Pairing of 30 active electrons in shells of a cubic grain: quasi-spin bounds

Above nine frozen levels, the model keeps seven levels at ε = 0, 1, 3, 5, 6, 8, 9 (in model units), with room for Ω = 6, 3, 3, 6, 4, 6, 6 time-reversed pairs. All 30 electrons are paired (seniority 0). With p_j pairs in level j, and S₊ = Σ S_j₊ creating a pair in any state,
H = 2 p₂ + 6 p₃ + 10 p₄ + 12 p₅ + 16 p₆ + 18 p₇ − G S₊S₋, G = 0.4.
Bound the lowest energy E in this sector.

Bounds are rounded outwards (lower ones down, upper ones up), and the terms that go into them to the safe side. Gaps come from the printed numbers, unless stated otherwise.

The levels are quasi-spins 3, 3/2, 3/2, 3, 2, 3, 3, with S_j₊S_j₋ = p_j(Ω_j − p_j + 1). The Fermi sea p = (6, 3, 3, 3, 0, 0, 0) gives E ≤ 54 − 0.4·(6·1 + 3·1 + 3·1 + 3·4) = 44.4. The total quasi-spin is ≤ 17, so its Casimir gives S₊S₋ ≤ 15·20 = 300 and E ≥ 54 − 0.4·300 = −66. The state φ that attains 300 fills each level to 15/34, and has energy (15/34)·336 − 120 ≤ 28.3.

Schur complement. The state φ draws 15 of 34 places without replacement, so its energy variance is (15·19/33)·[4776/34 − (336/34)²] ≤ 369.73. Orthogonal to φ the quasi-spin is ≤ 16, so S₊S₋ ≤ 14·19 and H ≥ 54 − 0.4·266 = −52.4. With φ's energy rounded down, the lower root of (28.23 − E)(−52.4 − E) = 369.73 gives E ≥ −56.8.

Cauchy–Schwarz. With weights w = 0.19, 0.11, 0.11, 0.18, 0.12, 0.15, 0.14 of sum 1, S₊S₋ ≤ Σ S_j₊S_j₋/w_j, so H ≥ Σ f_j(p_j) with convex f_j:
f₁ = −(0.4/0.19) p(7 − p), increments −12.6, −8.4, −4.2, 0, 4.2, 8.4
f₂ = 2 p − (0.4/0.11) p(4 − p), increments −8.9, −1.6, 5.6
f₃ = 6 p − (0.4/0.11) p(4 − p), increments −4.9, 2.4, 9.6
f₄ = 10 p − (0.4/0.18) p(7 − p), increments −3.3, 1.1, 5.6, 10.0, 14.4, 18.9
f₅ = 12 p − (0.4/0.12) p(5 − p), increments −1.3, 5.3, 12.0, 18.7
f₆ = 16 p − (0.4/0.15) p(7 − p), increments 0, 5.3, 10.7, 16.0, 21.3, 26.7
f₇ = 18 p − (0.4/0.14) p(7 − p), increments 0.9, 6.6, 12.3, 18.0, 23.7, 29.4
The 15 smallest increments end at 5.3 (next: 5.3) and give p = (5, 2, 2, 2, 2, 1, 1), so E ≥ −21.06 − 10.55 − 2.55 − 2.23 + 4 + 0 + 0.85 ≥ −31.6.

Two-level pieces. Write H as a sum of six pieces, each with one step of the spectrum and a share of G, so that E is at least the sum of their minima. With q pairs above level k, a piece is tridiagonal in q, for two quasi-spins that Perron–Frobenius makes maximal.
k | piece | quasi-spins | q | lowest ≥
1 | 2 q − 0.028 S₊S₋ | 3, 14 | 9 to 15 | 12.26
2 | 4 q − 0.092 S₊S₋ | 9/2, 25/2 | 6 to 15 | 8.20
3 | 4 q − 0.116 S₊S₋ | 6, 11 | 3 to 15 | −4.09
4 | 2 q − 0.056 S₊S₋ | 9, 8 | 0 to 15 | −7.14
5 | 4 q − 0.096 S₊S₋ | 11, 6 | 0 to 12 | −16.32
6 | 2 q − 0.012 S₊S₋ | 14, 3 | 0 to 6 | −2.62
Piece 1 has diagonal (12.792, 14.4, 16.12, 17.952, 19.896, 21.952, 24.12) and off-diagonal −0.028·(√1140, √1980, √2448, √2496, √2100, √1260). Shifted by −12.26, its pivots are 0.532, 0.460, 0.485, 1.74, 6.51, 9.44, 12 > 0.
Piece 6 has diagonal (−2.52, −0.592, 1.384, 3.408, 5.48, 7.6, 9.768) and off-diagonal −0.012·(√1260, √2100, √2496, √2448, √1980, √1140). Shifted by 2.62, its pivots are 0.100, 0.214, 2.59, 5.89, 8.04, 10.2, 12 > 0.
Summing all six, E ≥ −9.8.

Barta. No off-diagonal element of H is positive, so E is at least the least local energy Hψ/ψ of any ψ > 0. With the amplitude Π x_j^p_j on each placement of the 15 pairs, Hψ/ψ = Σ 2ε_j p_j − G[15 + (Σ p_j/x_j)(Σ (Ω_j − p_j) x_j)]. For x = 1, 0.97, 0.75, 0.51, 0.42, 0.37, 0.34, the five lowest of the 15,082 fillings p and the highest are
(6, 3, 0, 2, 4, 0, 0): 74 − 0.4·(15 + 22.54·8.55) ≥ −9.1
(6, 3, 0, 3, 3, 0, 0): 72 − 0.4·(15 + 22.12·8.46) ≥ −8.9
(6, 3, 1, 1, 4, 0, 0): 70 − 0.4·(15 + 21.92·8.31) ≥ −8.9
(6, 3, 2, 0, 4, 0, 0): 66 − 0.4·(15 + 21.29·8.07) ≥ −8.8
(6, 3, 3, 3, 0, 0, 0): 54 − 0.4·(15 + 18.9752·7.47) ≥ −8.7
(0, 3, 3, 0, 0, 3, 6): 180 − 0.4·(15 + 32.848·11.85) ≥ 18.3
So E ≥ −9.1.

The projected BCS state (S₁₊ + 0.87 S₂₊ + 0.64 S₃₊ + 0.46 S₄₊ + 0.39 S₅₊ + 0.29 S₆₊ + 0.25 S₇₊)¹⁵|0⟩/15! has a squared norm of about 14.6, the t¹⁵ coefficient of (1 + t)⁶ (1 + 0.7569 t)³ (1 + 0.4096 t)³ (1 + 0.2116 t)⁶ (1 + 0.1521 t)⁴ (1 + 0.0841 t)⁶ (1 + 0.0625 t)⁶. It has ⟨p⟩ ≈ 4.72, 2.20, 1.78, 2.55, 1.38, 1.33, 1.04 and, from unrounded values, Σ 2ε_j⟨p_j⟩ ≤ 97.0968 and ⟨S₊S₋⟩ ≥ 238.3279, so E ≤ 97.0968 − 0.4·238.3279 ≤ 1.766. Barta's least and greatest local energies Hψ/ψ for a converged ψ > 0 (15,082 components, 0.8 s) give 1.725 ≤ E ≤ 1.726, with ⟨p⟩ ≈ 4.73, 2.21, 1.78, 2.53, 1.37, 1.32, 1.06. That upper bound is a gain of 42.674 on the sea, of which this projected state misses 0.094%.

The column G = 0.4 gives the gap from each lower bound above to 1.726, as a share of that gain. The other two use their own gains, and retuned, unrounded bounds.
method | G = 0.1 | G = 0.4 | G = 1.6 | time
Casimir | 1958% | 159% | 25% | <1 ms
Schur | 1995% | 137% | 12% | <1 ms
Cauchy–Schwarz | 638% | 78% | 38% | 0.2 s
two-level pieces | 424% | 27% | 1.0% | 0.2 s
Barta | 274% | 25% | 1.1% | 0.1 s